The order of the low levels of CBe⁸⁺ at R = 0.4 bohr

Two electrons move in the continuum around fixed nuclei: C and Be are a distance R apart, where R = 0.4. In atomic units Ĥ = h₁ + h₂ + 1/r₁₂, with h = −∇²/2 − 6/r_C − 4/r_Be. Energies omit the nuclear repulsion, 24/0.4 = 60. The point group is C∞v, of whose rotations about the z axis only multiples of 45° are used to sort the states. Levels are numbered 1¹Σ⁺, 2¹Σ⁺, … in each sector. How much of their order can be proved?

Bounds are rounded outwards (lower ones down, upper ones up). Gaps come from the printed numbers.

The states of h below −4.1 are counted by the eigenvalues above 1 of its Birman–Schwinger kernel. Expanding that in 1300 Sturmians, with a bound on the rest, shows that eigenvalue number 15 is at most 0.913, so there are only 14: 6×σ + 3×π + δ. Gaussian orbitals |i⟩ approximate those, and 3×σ + 2×π more allow for correlation. Bounds on their residuals prove h ≥ Σ eᵢ|i⟩⟨i| − 4.1(1 − P), where P projects on all 21. These are the main ones used below, with their radius about the centre of charge, their mean inverse distance from each kind of centre (which shows where they sit) and their e:

orbital | √⟨r²⟩ | ⟨1/r_C⟩ | ⟨1/r_Be⟩ | e
1σ | 0.294 | 5.69 | 3.20 | −28.875
2σ | 0.455 | 3.04 | 4.03 | −16.134
1π | 0.640 | 2.00 | 1.86 | −10.791
3σ | 0.871 | 1.77 | 1.39 | −9.217
4σ | 1.2 | 1.20 | 1.37 | −6.295
5σ | 1.0 | 1.24 | 1.27 | −5.882
2π | 1.1 | 1.14 | 1.16 | −5.661
1δ | 1.2 | 1.03 | 1.01 | −5.328
3π | 1.5 | 0.96 | 0.92 | −5.044

Without repulsion a configuration has its bare energy, the sum of its e. A state with an electron outside P is only known to lie above −28.875 − 4.1 = −32.975, a ceiling on every bound from these orbitals. Bazley's projection restores part of the repulsion: by Cauchy–Schwarz, 1/r₁₂ is at least the operator that is (Q r₁₂ Q)⁻¹ on a set Q of configurations and 0 elsewhere, so that replacement lowers every level. Here Q holds all 441 products, and the true Ĥ in the same space gives upper bounds (6.0 s). Each gap is relative to the level's distance below the one-electron ion at −28.874.

level | leading configuration (uncertified) | its bare energy | lower | upper | gap
1¹Σ⁺ | (1σ)² over 99% | −28.875 − 28.875 = −57.750 | −54.482 | −54.186 | 1.2%
1³Σ⁺ | 1σ 2σ over 99% | −28.875 − 16.134 = −45.009 | −43.073 | −43.026 | 0.33%
2¹Σ⁺ | 1σ 2σ 98% | −28.875 − 16.134 = −45.009 | −42.246 | −41.975 | 2.1%
1³Π | 1σ 1π over 99% | −28.875 − 10.791 = −39.666 | −38.010 | −37.960 | 0.55%
1¹Π | 1σ 1π 98% | −28.875 − 10.791 = −39.666 | −37.782 | −37.645 | 1.6%
2³Σ⁺ | 1σ 3σ 99% | −28.875 − 9.217 = −38.092 | −36.769 | −36.742 | 0.34%
3¹Σ⁺ | 1σ 3σ 98% | −28.875 − 9.217 = −38.092 | −36.589 | −36.493 | 1.3%
3³Σ⁺ | 1σ 4σ 99% | −28.875 − 6.295 = −35.170 | −34.194 | −34.138 | 1.1%
4¹Σ⁺ | 1σ 4σ 99% | −28.875 − 6.295 = −35.170 | −34.107 | −33.986 | 2.4%
4³Σ⁺ | 1σ 5σ over 99% | −28.875 − 5.882 = −34.757 | −33.674 | −33.577 | 2.1%
5¹Σ⁺ | 1σ 5σ over 99% | −28.875 − 5.882 = −34.757 | −33.655 | −33.543 | 2.4%
2³Π | 1σ 2π over 99% | −28.875 − 5.661 = −34.536 | −33.507 | −33.433 | 1.6%
2¹Π | 1σ 2π over 99% | −28.875 − 5.661 = −34.536 | −33.494 | −33.410 | 1.9%
1³Δ | 1σ 1δ over 99% | −28.875 − 5.328 = −34.203 | −33.319 | −33.173 | 3.4%
1¹Δ | 1σ 1δ over 99% | −28.875 − 5.328 = −34.203 | −33.317 | −33.160 | 3.7%
3³Π | 1σ 3π 99% | −28.875 − 5.044 = −33.919 | −33.075 | −33.022 | 1.3%

The same calculation puts every other level at −33.018 or above, so exactly 5·1 + 3·2 + 4·3 + 4·6 = 47 states lie lower, counting each level's spin and spatial degeneracy. The proved order is 1¹Σ⁺ < 1³Σ⁺ < 2¹Σ⁺ < 1³Π < 1¹Π < 2³Σ⁺ < 3¹Σ⁺ < 3³Σ⁺ < 4¹Σ⁺ < {4³Σ⁺, 5¹Σ⁺} < {2³Π, 2¹Π} < {1³Δ, 1¹Δ} < 3³Π, with overlapping enclosures in braces.

Separate Temple–Lehmann bounds with correlated Gaussians narrow 1¹Σ⁺ to [−54.1982428, −54.1982146], 1³Σ⁺ to [−43.029663, −43.029490] and 1³Π to [−37.967233, −37.966375].

Where one configuration makes up at least half of both a triplet and a singlet of the same symmetry, the best of these enclosures test Hund's rule. The means are those of the pure configuration in each spin:

configuration | levels | ⟨r₁₂⟩ | ⟨1/r₁₂⟩ | singlet − triplet | lower level
1σ 2σ | 1³Σ⁺, 2¹Σ⁺ | 0.578, 0.444 | 2.00, 3.14 | [0.783490, 1.054663] | triplet
1σ 1π | 1³Π, 1¹Π | 0.678, 0.616 | 1.74, 2.12 | [0.184375, 0.322233] | triplet
1σ 3σ | 2³Σ⁺, 3¹Σ⁺ | 0.849, 0.831 | 1.38, 1.67 | [0.153, 0.276] | triplet
1σ 4σ | 3³Σ⁺, 4¹Σ⁺ | 1.17, 1.17 | 1.04, 1.17 | [0.031, 0.208] | triplet
1σ 5σ | 4³Σ⁺, 5¹Σ⁺ | 1.01, 1.01 | 1.19, 1.25 | [−0.078, 0.131] | undecided
1σ 2π | 2³Π, 2¹Π | 1.07, 1.06 | 1.12, 1.15 | [−0.061, 0.097] | undecided
1σ 1δ | 1³Δ, 1¹Δ | 1.14, 1.14 | 1.03, 1.04 | [−0.144, 0.159] | undecided